Spin-polarized electrons in a Landau level at ν = 3/7 with V₁ and V₃ repulsion: bounds in the thermodynamic limit

Spin-polarized electrons are restricted to a Landau level of the infinite plane, at filling ν = 3/7. Pairs of relative angular momentum m have the energies V₁ = 1 and V₃ = 0.75, and the others none. The magnetic length is 1. Bound e, the least energy per particle of a translation-invariant state.

Bounds are rounded outwards (lower ones down, upper ones up). Gaps come from the printed numbers.

Uniform Hartree–Fock has e₀ = 2ν Σ V_m = 1.5. Fourier components b_G of the local filling add Σ b_G² U(G)/(2ν), where U = 4 Σ V_m L_m(G²) exp(−G²/2) = (7 − 13 G² + (9/2) G⁴ − (1/2) G⁶) exp(−G²/2). These periodic states (the crystals are triangular), averaged over translations, bound e from above. Each shows its first shells with |b_G| > 0.002, with U at the unrounded G, and r collects the other shells and the rounding.
Stripes of wave number 1.3, G ≈ 1.30, 2.60, 3.90: e₀ + (7/6)·[2·0.310²·(−1.946) + 2·0.069²·(−1.011) + 2·0.083²·(−0.453) + r] ≤ 1.045, with r ≈ −0.0009.
Electron crystal, G ≈ 1.76, 3.05, 3.53: e₀ + (7/6)·[6·0.196²·(−1.045) + 6·0.046²·(−1.212) + 6·0.013²·(−0.838) + r] ≤ 1.200, with r ≈ −0.0003.
Two-electron bubbles, G ≈ 1.25, 2.16, 2.49: e₀ + (7/6)·[6·0.178²·(−1.936) + 6·0.022²·(−0.628) + 6·0.051²·(−0.895) + r] ≤ 1.015, with r ≈ −0.032.
Three-electron bubbles, G ≈ 1.02, 1.76, 2.04: e₀ + (7/6)·[6·0.174²·(−1.308) + 6·0.030²·(−1.045) + 6·0.054²·(−0.652) + r] ≤ 1.175, with r ≈ −0.024.

The pair projector on m has the Fourier transform 4π L_m(q²) exp(−q²/2), with Laguerre's L_m. A positive-definite interaction costs at least its Hartree energy less its self-energy, which for that projector is ν − (−1)^m per particle. Pairs with even m don't occur, so their energies can be changed freely, and the others can be lowered. So use any pair energies w_m with w_m ≤ V_m for odd m and P(x) = Σ w_m L_m(x) ≥ 0 for x = q² ≥ 0. Then e ≥ −(4/7) Σ_even w_m + (10/7) Σ_odd w_m.
With w₀, …, w₄ = 1.87, 1, 0.75, 0.4, 0.2, Σ w_m L_m(x) = 4.22 − 4.5 x + 3.15 x²/2! − 1.2 x³/3! + 0.2 x⁴/4!. An exact root count shows P ≥ 0, with local minima of 0.0013 at q ≈ 1.53 and 0.0013 at q ≈ 3.11. So e ≥ (−4/7)·2.82 + (10/7)·1.4 ≥ 0.388.

The table gives the best such bound, with w_m to six places, as more m are used, so its rows are separate certificates that can beat the more coarsely rounded working above. It also describes the dual optimum (uncertified): the rings where P = 0, which carry all its structure factor, and its pairs per particle in each channel, which would be 6/7 without correlations.
m ≤ | e ≥ | gap | first rings, q | pairs, m = 1, 3, … | time
0 | 0.000 | 209% | – | – | 7 ms
2 | 0.000 | 209% | – | – | 0.1 s
4 | 0.389 | 129% | 1.53, 3.11 | 0.39, 0 | 0.5 s
6 | 0.389 | 129% | 1.53, 3.11 | 0.39, 0, 3.09 | 0.5 s
8 | 0.389 | 129% | 1.52, 3.11 | 0.39, 0, 3.09, 0.45 | 0.5 s
12 | 0.426 | 121% | 1.49, 2.79, 3.25 | 0.43, 0, 2.73, 0.56 | 0.4 s
20 | 0.437 | 119% | 1.48, 2.87, 3.38 | 0.44, 0, 2.59, 0.83 | 0.6 s
32 | 0.439 | 119% | 1.48, 2.83, 3.12 | 0.44, 0, 2.58, 0.85 | 1 s
So 0.439 ≤ e ≤ 1.015, with the lower bound from the row m ≤ 32, whose own certificate isn't printed. Gaps are shares of e₀ − 1.015 = 0.485, and include the trial state's error.

Other fillings, with m ≤ 20:
ν | e ≥ | e ≤ | best state tried
1/6 | 0.000 | 0 | Laughlin 1/5 with quasiholes
1/4 | 0.000 | 0.234 | electron crystal
1/3 | 0.062 | 0.661 | two-electron bubbles
2/5 | 0.320 | 0.894 | two-electron bubbles
1/2 | 0.746 | 1.344 | two-electron bubbles